Certifying the spin gap of a 10-site piece of the triangular lattice in the Hubbard model

The sites, with one orbital each, lie on a triangular grid:

                 1
   2   3   4   5   6   7
 8   9          10

The 13 nearest-neighbour bonds are 2–3–4–5–6–7, 8–9, 1–5, 1–6, 2–8, 2–9, 3–9, 5–10 and 6–10. The Hamiltonian is H = −t Σ hᵢⱼ + U Σ nᵢ↑nᵢ↓, where hᵢⱼ = Σσ (c†ᵢσ cⱼσ + h.c.) hops along a bond. Here t = 1 and U = 4, so energies are in units of t.

For nine electrons in this finite lattice model, E(S) is the lowest energy with total spin S. Which spin lies lowest, and by how much?

Bounds are rounded outwards (lower ones down, upper ones up). Gaps and ratios come from the rounded numbers.

The one-electron levels are −2.8439, −2.5977, −0.9032, −0.2713, 0, 0.4428, 1, 1.4375, 1.7357 and 2, so nine free electrons leave an open shell, with one in the orbital at 0. That level is spanned by |1⟩ − |10⟩. The table has the first four of the five possible spins.

S | multiplets | free electrons | E(S) ≤ (Lanczos vector)
1/2 | 27,720 | −13.23 | −7.742
3/2 | 19,800 | −12.52 | −7.547
5/2 | 4,950 | −10.61 | −6.647
7/2 | 440 | −6.58 | −4.662

The trial states suggest Δ = E(3/2) − E(1/2) ≈ 0.195, but a positive lower bound on Δ needs a lower bound on E(3/2) above −7.742. We minimize ⟨H⟩ over moments for which ⟨A†B⟩ is a positive semidefinite matrix, and verify the dual solution in interval arithmetic. The sector enters as ⟨A†Z⟩ = 0 for Z = Σnᵢ − 9 and the total Sᶻ − S and S⁺, which annihilate a multiplet's top state. Moments are averaged over the four permutations of the sites that preserve H. Rung 0 draws A and B from 1, cᵢσ, nᵢ, nᵢ↑nᵢ↓, cᵢ↑cᵢ↓ and the spins Sᵢ, and each later rung adds a family, all together with adjoints, spin-rotated images and i ↔ j.

rung | added | moments | seconds | E(1/2) ≥ | E(3/2) ≥ | Δ ≥ | Δ ≤
0 | – | 408 and 408 | 0.2 | −13.083 | −12.448 | −4.706 | 5.536
1 | nᵢ↓cᵢ↑ on the 10 sites | 584 and 584 | 0.3 | −8.996 | −8.589 | −0.847 | 1.449
2 | Sᶻᵢcⱼ↑ + S⁻ᵢcⱼ↓ on the 13 bonds | 1324 and 1324 | 1.8 | −8.228 | −7.923 | −0.181 | 0.681
3 | Sᶻᵢcₖ↑ + S⁻ᵢcₖ↓ on the 11 pairs i, k two bonds apart | 2417 and 2417 | 11 | −8.008 | −7.805 | −0.063 | 0.461
4 | c†ᵢσ cⱼσ′ and cᵢσ cⱼσ′ on the 13 bonds | 3267 and 3267 | 26 | −7.995 | −7.779 | −0.037 | 0.448

No rung proves Δ > 0: the last leaves 0.232 between the bounds on E(3/2), which is 1.2 times the expected gap. The differences of each rung's two lower bounds, 0.407, 0.305, 0.203 and 0.216 from rung 1 on, are only estimates. At rung 2, a rotation-invariant mixture with only ⟨S²⟩ ≥ 15/4 has 662 moments and gives E(3/2) ≥ −8.304, a loss of 0.381. Keeping Sᶻ = 3/2 but dropping the condition on S⁺ gives −7.926, a loss of 0.003.

Some uncertified moments at rung 4, beside the symmetry-averaged trial states', are:

moment | S = 1/2, optimum | S = 1/2, trial | S = 3/2, optimum | S = 3/2, trial
⟨Sᶻ₁⟩ | 0.224 | 0.270 | 0.327 | 0.350
⟨Sᶻ₂⟩ | 0.005 | 0.008 | 0.035 | −0.014
⟨Sᶻ₃⟩ | −0.015 | −0.041 | 0.103 | 0.125
⟨Sᶻ₄⟩ | 0.028 | 0.052 | 0.108 | 0.077
⟨Sᶻ₅⟩ | −0.041 | −0.082 | 0.020 | 0.007
⟨Sᶻ₆⟩ | −0.053 | −0.081 | −0.065 | −0.110
⟨Sᶻ₇⟩ | 0.150 | 0.166 | 0.352 | 0.378
⟨Sᶻ₈⟩ | −0.027 | −0.070 | 0.257 | 0.351
⟨h₁₅⟩ | 0.800 | 0.828 | 0.687 | 0.624
⟨h₁₆⟩ | 0.728 | 0.657 | 0.811 | 0.823
⟨h₂₃⟩ | 0.732 | 0.722 | 0.761 | 0.778
⟨h₂₈⟩ | 0.844 | 0.890 | 0.743 | 0.671
⟨h₂₉⟩ | 1.170 | 1.254 | 1.112 | 1.290
⟨h₃₄⟩ | 1.100 | 1.125 | 0.970 | 0.948
⟨h₄₅⟩ | 0.934 | 0.891 | 1.032 | 1.145
⟨h₅₆⟩ | 0.521 | 0.393 | 0.649 | 0.623
electrons per orbital at −0.9032 | 1.751 | 1.750 | 1.706 | 1.742
electrons per orbital at −0.2713 | 1.335 | 1.441 | 1.049 | 0.994
electrons per orbital at 0.0000 | 1.038 | 1.000 | 1.012 | 1.000
electrons per orbital at 0.4428 | 0.545 | 0.502 | 0.851 | 0.964
electrons per orbital at 1.0000 | 0.158 | 0.068 | 0.231 | 0.103

For other values of U the first rungs give these lower bounds on Δ.

U | E(1/2) ≤ | E(3/2) ≤ | difference | rung 1 | rung 2 | rung 3
−8 | −37.667 | −31.784 | 5.883 | 4.366 | 4.826 | 4.925
−2 | −17.958 | −16.415 | 1.543 | 1.219 | 1.319 | 1.364
1 | −11.381 | −10.910 | 0.471 | 0.362 | 0.425 | 0.443
2 | −9.873 | −9.548 | 0.325 | −0.068 | 0.179 | 0.232
8 | −5.636 | −5.531 | 0.105 | −1.417 | −0.488 | −0.309
16 | −4.196 | −4.162 | 0.034 | −1.511 | −0.575 | −0.390